Four strictly correlated electrons in a dome-shaped dot with a super-Gaussian core

In the continuous plane, four electrons have a density ρ that is the sum of a part ∝ exp(−r³), holding 2, and a part ∝ (1 − r²/16)³ for r < 4, holding 2. Pairs at distance d repel with w = 1/d. V is the least mean repulsion of any plan, a joint distribution of the 4 positions with density ρ.

Bounds on V are rounded outwards (lower ones down, upper ones up), and percentages come from the printed numbers.

A first bound uses only ∫r²ρ ≈ 2·0.659 + 2·3.2 ≈ 7.72. As Σ_{i<j} d² = 4Σ|r_i|² − |Σr_i|², the mean d² of the 6 pairs is at most (2/3)·7.72 ≈ 5.15, and since w is falling and convex in d², V is at least 6 times w at that d²: V ≥ 2.64.

Upper bounds. The mean number N(r) within r is 1, 2, … at r = 0.634, 0.998, 1.61. Cut ρ into 1600 thin annuli of equal weight, deal them into 400 equally likely configurations, optimize each one's angles and rotate it at random. Placing electrons at N(r) = t, 1 + t, 2 + t, … for 0 < t < 1 gives V ≤ 3.43847, the zigzag t, 2 − t, 2 + t, 4 − t gives 3.37054, and annealing the deal gives 3.35561 (3 s).

Lower bounds. Suppose w ≥ g = u(r) + u(r′) + Σ_{l≤L} K_l(r, r′) cos lθ at all radii and mutual angles θ, where each kernel K_l is positive semidefinite. Summed over all pairs and self-pairs, its term is a sum of squared multipole moments, which average at least those of ρ (zero for l > 0). So V ≥ 3∫ρu + ½∬ρρK₀ − ½Σ∫ρK_l(r, r). A semidefinite program finds g in 18 radial splines, and interval arithmetic checks it everywhere, lowering it slightly where needed. Gaps to the best plan are relative to its repulsion:
L | unknowns | V ≥ | gap | time | g at r = r′ = 1
0 | 171 | 2.91114 | 13% | 6 s | 0.500
1 | 342 | 3.34621 | 0.28% | 7 s | 0.688 + 0.226 cos θ
2 | 513 | 3.35480 | 0.024% | 6 s | 0.725 + 0.272 cos θ + 0.029 cos 2θ
3 | 684 | 3.35499 | 0.018% | 7 s | 0.724 + 0.272 cos θ + 0.028 cos 2θ
Terms of g under 0.0005 in size are left out.

So 3.35499 ≤ V ≤ 3.35561. What follows is uncertified.

The bound's derivative approximates the Kantorovich potential v = δV/δρ; a trap −v would balance the repulsion. The last three columns are averages over the best plan, for an electron at r and for the count within r:
r | N(r) | ρ | v − v(2.6) | r² × outward force | distance to nearest neighbour | count's variance
0.27 | 0.20 | 0.85 | 1.74 | 0.05 | 1.2 | 0.16
0.48 | 0.60 | 0.78 | 1.58 | 0.20 | 1.2 | 0.24
0.63 | 0.99 | 0.70 | 1.44 | 0.39 | 1.2 | 0.14
0.78 | 1.41 | 0.58 | 1.28 | 0.62 | 1.2 | 0.24
0.92 | 1.80 | 0.46 | 1.14 | 0.87 | 1.2 | 0.17
1.1 | 2.24 | 0.31 | 0.960 | 1.19 | 1.3 | 0.30
1.3 | 2.61 | 0.19 | 0.775 | 1.48 | 1.4 | 0.24
1.6 | 2.99 | 0.11 | 0.536 | 1.84 | 1.6 | 0.07
2 | 3.37 | 0.067 | 0.280 | 2.24 | 1.8 | 0.23
2.6 | 3.78 | 0.031 | 0 | 2.63 | 2.3 | 0.17

How closely the rounded series for g follow w at r = r′ = 1:
θ | w | L = 1 | L = 2 | L = 3
15° | 3.831 | 0.906 | 1.013 | 1.011
30° | 1.932 | 0.884 | 0.975 | 0.974
45° | 1.307 | 0.848 | 0.917 | 0.916
60° | 1.000 | 0.801 | 0.847 | 0.846
75° | 0.821 | 0.746 | 0.770 | 0.770
90° | 0.707 | 0.688 | 0.696 | 0.696
105° | 0.630 | 0.630 | 0.629 | 0.629
120° | 0.577 | 0.575 | 0.575 | 0.574
150° | 0.518 | 0.492 | 0.504 | 0.502
180° | 0.500 | 0.462 | 0.482 | 0.480

Each program's dual is a relaxed pair distribution. In any plan 4 + 2⟨Σ_{i<j} cos lθ⟩ is a mean square, but these distributions need to keep it nonnegative only for l ≤ L:
l | L = 1 | L = 2 | L = 3 | plan
1 | 0.4 | 0.4 | 0.4 | 0.4
2 | −3 | 0.4 | 0.5 | 0.4
3 | 10 | 5 | 5 | 5
4 | 5 | 5 | 5 | 5
5 | −0.1 | 0.7 | 1.6 | 1.8
6 | 7 | 7 | 4 | 4

Some of the plan's configurations, as radii and angles from the outermost, with their repulsion before rounding:
1.7 at 0°, 1.5 at 137°, 1.0 at 248°, 0.19 at 57°: repulsion 3.41
2.1 at 0°, 1.3 at 149°, 0.88 at 255°, 0.34 at 48°: repulsion 3.39
2.4 at 0°, 1.1 at 156°, 0.83 at 263°, 0.44 at 48°: repulsion 3.37
2.6 at 0°, 1.1 at 164°, 0.76 at 272°, 0.52 at 55°: repulsion 3.33
2.9 at 0°, 0.99 at 171°, 0.71 at 281°, 0.60 at 60°: repulsion 3.26